Ground state of a quantum graph with one independent loop and eight Dirichlet ends

The wires are AB, BC, BD, CL, DE, DF, FG, FI, GH, GJ, JK, KL, LM, AO, AO, BO, CO, HO, HO, JO, KO of length 1. On each, the Hamiltonian is −d²/dx². At an end marked O, ψ = 0. At the vertices A to M, ψ is continuous and its outgoing slopes add up to zero. Bound the lowest level λ₁.

Bounds are rounded outwards (lower ones down, upper ones up), and the tabulated energies are rounded up. Gaps come from the printed bounds.

The total length is 21, and cutting DE, FI or LM would isolate a part from O, so rearrangement onto an interval with one free end gives λ₁ ≥ π²/1764 ≥ 0.00559.

The torsion function w solves −w″ = 1. Its vertex values, named after the vertices, obey Σ(own − neighbour's)/ℓ = Σℓ/2, summed over a vertex's wires, of lengths ℓ:

6A − 2B = 3
−A + 4B − C − D = 2
−2B + 6C − 2L = 3
−2B + 6D − 2E − 2F = 3
−2D + 2E = 1
−2D + 6F − 2G − 2I = 3
−2F + 6G − 2H − 2J = 3
−2G + 6H = 3
−2F + 2I = 1
−2G + 6J − 2K = 3
−2J + 6K − 2L = 3
−2C − 2K + 6L − 2M = 3
−2L + 2M = 1

So (A, B, C, D, E, F, G, H, I, J, K, L, M) = (805, 1572, 1480, 2879, 3160, 3062, 2121, 988, 3343, 1470, 1446, 2025, 2306)/562.

wire | ℓ | w, with x from the first end | maximum | ∫w | ∫w²
AB | 1 | 805/562 + 524x/281 − x²/2 | 2.797 at B | 2.1981 | 4.988
BC | 1 | 786/281 + 189x/562 − x²/2 | 2.854 at x = 189/562 | 2.7986 | 7.836
BD | 1 | 786/281 + 794x/281 − x²/2 | 5.123 at D | 4.0433 | 16.800
CL | 1 | 740/281 + 413x/281 − x²/2 | 3.603 at L | 3.2017 | 10.330
DE | 1 | 2879/562 + x − x²/2 | 5.623 at E | 5.4561 | 29.791
DF | 1 | 2879/562 + 232x/281 − x²/2 | 5.464 at x = 232/281 | 5.3689 | 28.836
FG | 1 | 1531/281 − 330x/281 − x²/2 | 5.448 at F | 4.6945 | 22.274
FI | 1 | 1531/281 + x − x²/2 | 5.948 at I | 5.7817 | 33.451
GH | 1 | 2121/562 − 426x/281 − x²/2 | 3.774 at G | 2.8493 | 8.459
GJ | 1 | 2121/562 − 185x/281 − x²/2 | 3.774 at G | 3.2782 | 10.860
JK | 1 | 735/281 + 257x/562 − x²/2 | 2.720 at x = 257/562 | 2.6776 | 7.171
KL | 1 | 723/281 + 430x/281 − x²/2 | 3.603 at L | 3.1714 | 10.148
LM | 1 | 2025/562 + x − x²/2 | 4.103 at M | 3.9365 | 15.519
AO | 1 | 805/562 − 262x/281 − x²/2 | 1.432 at A | 0.7995 | 0.812
AO | 1 | 805/562 − 262x/281 − x²/2 | 1.432 at A | 0.7995 | 0.812
BO | 1 | 786/281 − 1291x/562 − x²/2 | 2.797 at B | 1.4819 | 2.849
CO | 1 | 740/281 − 1199x/562 − x²/2 | 2.633 at C | 1.4001 | 2.539
HO | 1 | 494/281 − 707x/562 − x²/2 | 1.758 at H | 0.9623 | 1.185
HO | 1 | 494/281 − 707x/562 − x²/2 | 1.758 at H | 0.9623 | 1.185
JO | 1 | 735/281 − 1189x/562 − x²/2 | 2.616 at J | 1.3912 | 2.507
KO | 1 | 723/281 − 1165x/562 − x²/2 | 2.573 at K | 1.3698 | 2.429

For a positive function, the least value of −w″/w is a lower bound (Barta), so λ₁ ≥ 1/max w ≥ 0.1681. As a trial state, w gives λ₁ ≤ ∫w/∫w² ≈ 58.623/220.78, at most 0.2656.

Grounding one more vertex (ψ = 0 there) gives a lowest level of at most λ₂. The new torsion function peaks at 5.703 for A, 4.593 for B, 5.435 for C, 3.550 for D, 4.180 for E, 3.607 for F, 4.008 for G, 5.286 for H, 3.828 for I, 5 for J, 5.479 for K, 5.530 for L and 5.735 for M. With D grounded it has A = 2907/3224, B = 3885/3224, C = 6185/3224, E = 1/2, F = 6941/3224, G = 3717/1612, H = 2045/1612, I = 8553/3224, J = 495/248, K = 7035/3224, L = 4917/1612, M = 5723/1612 and peaks at M, so Barta gives λ₂ ≥ 0.281.

With more digits, the energy of w is 58.62278/220.7808 ≈ 0.2655248, and its variance is 21/220.7808 − 0.2655248² ≈ 0.024614. Temple's bound is 0.2655248 − 0.024614/(0.281 − 0.2655248), which leaves nothing. Each further step solves −v″ = w and replaces w by v. The table gives its energy and variance, and Temple's bound both with λ₂ ≥ 0.281 and with λ₂ ≥ 0.488, which an exact count of levels proves.

step | upper | variance | lower, with 0.281 | with 0.488 | smaller gap/upper | time so far
1 | 0.26553 | 0.024614 | no bound | 0.1548 | 42% | <1 ms
2 | 0.2485 | 0.000968 | 0.2187 | 0.2444 | 1.6% | 3 ms
3 | 0.246174 | 0.000176 | 0.24112 | 0.24544 | 0.30% | 6 ms
4 | 0.245653 | 4.253×10⁻⁵ | 0.24444 | 0.24547 | 0.074% | 10 ms